The anatomy of a DQG certificate for singlet HBC, (8e, 9o)

The model geometry, chosen for the singlet, is linear, with these bond lengths in Å: B–C 1.47; B–H 1.19. H is the Coulomb Hamiltonian of 8 electrons in the 9 natural orbitals of a ¹A₁ CASSCF/cc-pVDZ solution, with 2 inner orbitals (2 a₁) kept full. This finite model is defined by its integrals in double precision, and its lower bounds say nothing about the continuum.

Orbitals (C2v labels; main atomic weights; outer means beyond the valence shells):
1 (a₁): σ(B–H); H 1s 47%, B 2s 30%
2 (a₁): σ(B–C); C 2s 43%, B 2p 29%
3 (b₂): π(B–C); C 2p 54%, B 2p 46%
4 (a₁): σ on C; C 2p 58%, C 2s 37%
5 (b₁): C 2pπ
6 (b₂): π*(B–C); B 2p 53%, C 2p 46%
7 (a₁): σ*(B–C, B–H); B 2s 51%, H 1s 22%
8 (a₁): σ*(B–C, B–H); B 2p 45%, H 1s 30%
9 (b₁): partly outer π

The determinant Φ with occupations |222200000⟩ lies at −62.8987 hartree. E is H's lowest singlet eigenvalue, in millihartree (mEh) from there, and −E will be called the correlation energy. Which spin and symmetry blocks of the D, Q and G conditions carry the lower bound, and which squares hold its slack?

Energy bounds are rounded outwards (lower ones down, upper ones up). The gaps and percentages that follow come from the printed numbers, except the channels' shares in Φ and Ψ, which are rounded to add up to 100%.

⟨H⟩ is linear in the one- and two-electron density matrices (the moments), so its minimum under conditions that every state obeys is a lower bound, here certified in interval arithmetic. The minimizing moments are called the optimum. With annihilators a, occupations n = a†a and their total N, ⟨B†B⟩ ≥ 0 for any linear combination B of monomials aa (D), a†a† (Q) or a†a (G). For aaa (T1) or a†aa (T2), the three-electron terms cancel in ⟨B†B + BB†⟩ ≥ 0. T2′ is ⟨B†B + CC†⟩ ≥ 0, where C is of type a†aa and B adds single annihilators to it. The moments are spin-invariant, and obey the sum rules ⟨X(N − 8)⟩ = ⟨XS_z⟩ = 0 for X = 1 or a†a. So the 8 electrons form 10 singlet and 18 triplet pairs, and the 10 holes 15 and 30. The singlet operators are P(p,q) = (a_p↑a_q↓ + a_q↑a_p↓)/√2, P(p,p) = a_p↑a_p↓ and C(p,q) = (a†_p↑a_q↑ + a†_p↓a_q↓)/√2, and the triplets are represented by R(p,q) = a_p↑a_q↑ and M(p,q) = a†_p↑a_q↓. Each condition thus splits into a singlet and a triplet channel, which are matrices with a row for each operator.

Full CI (1,436 ¹A₁ functions) gives a state Ψ with the leading weights |222200000⟩ 0.890, |222020000⟩ 0.034, |220202000⟩ 0.028, |211201100⟩ 0.0052, |221101100⟩ 0.0048, |212110001⟩ 0.0040 and occupations 1.980, 1.965, 1.919, 1.906, 0.093, 0.081, 0.029, 0.013, 0.013. Another singlet lies only about 48 mEh higher, so an optimum may resemble a mixture of states more than Ψ. Ψ proves E ≤ −109.367 and is numerically exact, so a lower bound's gap to that is its own slack. DQG gives E ≥ −138.1 in 0.2 s, a gap of 28.733 mEh, or 26% of the correlation energy.

The multipliers found write H − L = Σ w B†B, with L the bound and w ≥ 0 in mEh, up to the sum rules and the spin average. So in Φ the squares add up to −L = 138.1 mEh. These are the largest, with the leading terms of each normalized B (all such details are uncertified).
block | terms of B that annihilate Φ | its other terms | w | ⟨B†B⟩ in Φ | product
G singlet A₁ | 0.40 C(3,6) + 0.34 C(2,7) − 0.32 C(7,8) + … | −0.38 C(1,1) + 0.25 C(4,4) + 0.14 C(6,3) + 0.09 C(2,2) + … | 1323 | 0.029 | 38.4
Q singlet A₁ | 0.75 P†(2,2) + 0.47 P†(4,4) + 0.30 P†(2,4) + … | 0.18 P†(5,5) + 0.09 P†(6,6) + 0.06 P†(9,9) + 0.05 P†(7,7) − 0.04 P†(7,8) + … | 399 | 0.049 | 19.6
G singlet B₁ | 0.68 C(4,9) − 0.44 C(2,9) + 0.42 C(2,5) + … | 0.11 C(5,2) + 0.09 C(5,4) + 0.07 C(9,4) − 0.07 C(9,2) − 0.03 C(9,1) + … | 467 | 0.031 | 14.5
D singlet A₁ | 0.49 P(9,9) + 0.46 P(8,8) − 0.41 P(7,8) + … | 0.09 P(2,2) + 0.08 P(4,4) + 0.07 P(3,3) + 0.04 P(1,1) − 0.03 P(2,4) + … | 306 | 0.022 | 6.73
That is 57% of the sum.

In Ψ they add up to the gap, and the bound would be exact if every B annihilated Ψ. These are the largest there.
block | terms of B that annihilate Φ | its other terms | w | ⟨B†B⟩ in Ψ | product
G singlet B₂ | 0.59 C(2,3) − 0.41 C(3,8) − 0.29 C(1,6) + … | 0.07 C(6,4) − 0.02 C(6,1) + 0.02 C(6,2) − 0.02 C(8,3) + … | 246 | 0.0085 | 2.09
G singlet A₁ | 0.40 C(3,6) + 0.34 C(2,7) − 0.32 C(7,8) + … | −0.38 C(1,1) + 0.25 C(4,4) + 0.14 C(6,3) + 0.09 C(2,2) + … | 1323 | 0.0014 | 1.85
G triplet A₁ | 0.57 M(2,2) − 0.32 M(8,8) + 0.32 M(2,4) + … | 0.03 M(6,3) + 0.01 M(7,1) + … | 351 | 0.0039 | 1.37
Q singlet A₁ | 0.75 P†(2,2) + 0.47 P†(4,4) + 0.30 P†(2,4) + … | 0.18 P†(5,5) + 0.09 P†(6,6) + 0.06 P†(9,9) + 0.05 P†(7,7) − 0.04 P†(7,8) + … | 399 | 0.0033 | 1.32
That is 23% of the sum.

Each channel's share of those two sums, over all its squares before rounding, and the bound without it:
channel | rows | in Φ | in Ψ | E ≥ without it | factor on the gap
D singlet | 45 | 17% | 14% | −149.2 | ×1.39
D triplet | 36 | < 1% | 11% | −146.1 | ×1.28
Q singlet | 45 | 21% | 14% | −155.0 | ×1.59
Q triplet | 36 | < 1% | < 1% | −138.1 | ×1.00
G singlet | 81 | 52% | 41% | −1139 | ×35.8
G triplet | 81 | 10% | 20% | −151.9 | ×1.48

Without the G singlet, the optimum violates G, for example on orbitals 1 [σ(B–H)], 3 [π(B–C)], 5 [C 2pπ] and 6 [π*(B–C)]. Take B₁ = n₁↑, B₂ = n₅↓ and B₃ = a†₃↑a₆↑.
rounded mean of | Ψ | optimum
B₁†B₁ = n₁↑ | 0.990 | 0.536
B₂†B₂ = n₅↓ | 0.047 | 0.501
B₃†B₃ = (1−n₃↑)n₆↑ = n₆↑ − n₃↑n₆↑ | 0.037 | 0.253
B₁†B₂ = n₁↑n₅↓ | 0.046 | 0.500
B₁†B₃ = n₁↑a†₃↑a₆↑ | 0.000 | 0.246
B₂†B₃ = n₅↓a†₃↑a₆↑ | 0.000 | −0.228
For B = B₁ − B₂ − B₃, the last column gives ⟨B†B⟩ = 0.536 + 0.501 + 0.253 − 2×0.500 − 2×0.246 − 2×0.228 = −0.658, against 0.982 in Ψ.

Without the Q singlet, the optimum violates Q, for example on orbitals 4 [σ on C] and 5 [C 2pπ]. Take B₁ = a†₅↑a†₅↓ and B₂ = a†₄↑a†₄↓.
rounded mean of | Ψ | optimum
B₁†B₁ = (1−n₅↑)(1−n₅↓) = 1 − n₅↑ − n₅↓ + n₅↑n₅↓ | 0.950 | 0.756
B₂†B₂ = (1−n₄↑)(1−n₄↓) = 1 − n₄↑ − n₄↓ + n₄↑n₄↓ | 0.040 | 0.026
B₁†B₂ = a₅↓a₅↑a†₄↑a†₄↓ = a†₄↑a†₄↓a₅↓a₅↑ | −0.186 | −0.207
In the last column the cross term's size exceeds the Cauchy–Schwarz limit √(0.756×0.026) = 0.140. For B = B₁ + 3B₂, ⟨B†B⟩ = 0.756 + 9×0.026 − 6×0.207 = −0.252, against 0.194 in Ψ.

Without the G triplet, the optimum violates G, for example on orbitals 2 [σ(B–C)] and 4 [σ on C]. Take B₁ = a†₄↑a₄↓ and B₂ = a†₂↑a₄↓.
rounded mean of | Ψ | optimum
B₁†B₁ = (1−n₄↑)n₄↓ = n₄↓ − n₄↑n₄↓ | 0.007 | 0.007
B₂†B₂ = (1−n₂↑)n₄↓ = n₄↓ − n₂↑n₄↓ | 0.013 | 0.003
B₁†B₂ = −n₄↓a†₂↑a₄↑ | −0.005 | −0.014
In the last column the cross term's size exceeds the Cauchy–Schwarz limit √(0.007×0.003) = 0.005. For B = B₁ + B₂, ⟨B†B⟩ = 0.007 + 0.003 − 2×0.014 = −0.018, against 0.010 in Ψ.

Without the D singlet, the optimum violates D, for example on orbitals 4 [σ on C], 5 [C 2pπ] and 6 [π*(B–C)]. Take B₁ = a₄↓a₄↑, B₂ = a₅↓a₅↑ and B₃ = a₆↓a₆↑.
rounded mean of | Ψ | optimum
B₁†B₁ = n₄↑n₄↓ | 0.946 | 0.902
B₂†B₂ = n₅↑n₅↓ | 0.043 | 0.049
B₃†B₃ = n₆↑n₆↓ | 0.033 | 0.024
B₁†B₂ = a†₄↑a†₄↓a₅↓a₅↑ | −0.186 | −0.148
B₁†B₃ = a†₄↑a†₄↓a₆↓a₆↑ | −0.034 | −0.119
B₂†B₃ = a†₅↑a†₅↓a₆↓a₆↑ | 0.013 | −0.020
For B = B₁ + 2B₂ + 3B₃, the last column gives ⟨B†B⟩ = 0.902 + 4×0.049 + 9×0.024 − 4×0.148 − 6×0.119 − 12×0.020 = −0.232, against 0.623 in Ψ.

Without the D triplet, the optimum violates D, for example on orbitals 3 [π(B–C)] and 6 [π*(B–C)]. For B = a₆↑a₃↑, B†B = n₃↑n₆↑ has the mean 0.004 in Ψ, but −0.011 in that optimum.

Dropping a single symmetry block of G gives these lower bounds, and factors on the gap.
symmetry | rows | singlet | triplet
A₁ | 33 | −1131 (×35.6) | −150.1 (×1.42)
A₂ | 8 | −138.2 (×1.00) | −138.1 (×1.00)
B₁ | 20 | −164.7 (×1.93) | −138.8 (×1.02)
B₂ | 20 | −147.5 (×1.33) | −138.9 (×1.03)

Adding three-index channels to DQG, one at a time:
added | rows | E ≥ | gap closed | seconds
T1 doublet | 240 | −123.23 | 52% | 0.4
T1 quartet | 84 | −134.7 | 12% | 0.3
T2′ doublet | 738 | −110.211 | 97% | 2.8
T2′ quartet | 324 | −122.40 | 55% | 0.6
all four | 1386 | −110.211 | 97% | 3.8